CH₃ torsion in methyl carbamate: the A–E splitting

The CH₃ group of methyl carbamate (SMILES COC(N)=O), with the dihedral O–C–O–C near 0°, turns about its C–O bond. In cm⁻¹, on 2π-periodic functions,

H = −5.53 d²/dφ² + V, V = 355(1 − cos 3φ)/2 + 20(1 − cos 6φ)/2.

V was fitted to MP2/def2-TZVP energies along a relaxed scan, and F = 5.53 comes from the reduced moment of inertia; the rounded numbers define H.

H mixes the waves exp(imφ) only within a class of m modulo 3. Let E_A and E_E be the lowest levels for m ≡ 0 and m ≡ 1, and bound δ = E_E − E_A. All claims are about this model, not about experiment.

Bounds, including derived ones, are rounded outwards (lower ones down, upper ones up). Widths, ratios and the difference of two Ritz values come from the printed numbers.

With c = cos 3φ, V = 197.5 − 177.5c − 20c² ≥ 0. The positive function exp(bc) has local energy Hψ/ψ = V + 49.77(bc − b²(1 − c²)). At b = 1.32 that is 110.7808 − 111.8036c + 66.71925c², least at c = 0.838, so by Barta's inequality both levels are at least 63.94.

In plane waves the diagonal is 5.53m² + 187.5, and m is coupled to m ± 3 by −88.75 and to m ± 6 by −5. For E_E keep the 5 waves m = −5, −2, 1, 4, 7, whose diagonal entries are 325.75, 209.62, 193.03, 275.98, 458.47. The lowest eigenvector of this block is about (0.218, 0.589, 0.689, 0.350, 0.089), and gives E_E ≤ 69.98.

Since V ≥ 0 and E_E ≤ 70, on the omitted waves H − E_E is at least the diagonal matrix 5.53m² − 70, which is 283.92 at m = −8, 483 at m = 10, 599.13 at m = −11 and 864.57 at m = 13, and larger beyond. Eliminating them (a Schur complement) therefore takes at most Σₘ H_am H_mb/(5.53m² − 70) from the block, as a matrix in a and b. The corners lose 88.75²/283.92 + 5²/599.13 = 27.784 at m = −5 and 88.75²/483 + 5²/864.57 = 16.336 at m = 7; the off-diagonal entries beside them lose 1.56 and 0.919, and the diagonal loses 0.0881 at m = −2 and 0.0518 at m = 4. With 67.81 subtracted from its diagonal, the lowered block has the positive pivots 230.2, 106.3, 47.69, 26.45, 0.14. So E_E ≥ 67.81.

Keeping more waves of least |m| in each class gives:

waves | E_A | E_E | δ | width/final δ | time
1 | ≤ 187.5 | ≤ 193.1 | no bound | – | 1 ms
3 | [44, 83] | [−1, 86] | [−84, 42] | 7000 | 7 ms
5 | [68.22, 69.51] | [67.81, 69.98] | [−1.7, 1.8] | 190 | 20 ms
7 | [68.638, 68.668] | [68.648, 68.708] | [−0.020, 0.070] | 5.0 | 30 ms
9 | [68.64413, 68.64450] | [68.66218, 68.66305] | [0.0176, 0.0190] | 0.077 | 60 ms
11 | [68.6441799, 68.6441827] | [68.6623084, 68.6623160] | [0.018125, 0.018137] | 0.00066 | 70 ms
13 | [68.64418022, 68.64418025] | [68.66230925, 68.66230930] | [0.01812900, 0.01812908] | 4.4×10⁻⁶ | 90 ms

With 1 wave the omitted floor, 49.77 at |m| = 3, is not above the rounded upper bound 187.5, so E_A has no Schur bound. Barta's bound misses E_A by 4.7, or 260 times δ, and the Schur bound overtakes it with 5 waves. The two levels' brackets separate with 9 waves. The difference of two Ritz values is no bound: with 7 waves it is 0.040. For methyl carbamate the splitting is 543.49 to 543.50 MHz, 0.00328 of the free rotor's value 5.53 cm⁻¹.

Changing one thing at a time:

change | waves | E_A | δ | lower end/0.01812900
CD₃ (F = 2.94) | 17 | [51.043, 51.044] | [0.0002636, 0.0002637] | 0.0145
CT₃ (F = 2.07) | 19 | [43.185, 43.186] | [1.335×10⁻⁵, 1.336×10⁻⁵] | 0.000736
cos 6φ term dropped | 11 | [63.164, 63.165] | [0.0217703, 0.0217713] | 1.20
coefficient 355 lowered to 300 | 13 | [63.563, 63.564] | [0.03743, 0.03744] | 2.06
coefficient 355 raised to 410 | 13 | [73.361, 73.362] | [0.009182, 0.009183] | 0.506

Without the term in cos 6φ H is Mathieu's operator with q = 355/49.77 ≈ 7.13281. The deep-well formula 298.62·√(2/π)·q^(3/4)·exp(−4√q) gives 0.02385, which is 1.10 times the certified 0.0217703.

Gaps and ratios use the printed bounds unless stated. Intermediate decimals and uncertified values are each rounded from full precision. The final splitting is the row with 13 waves.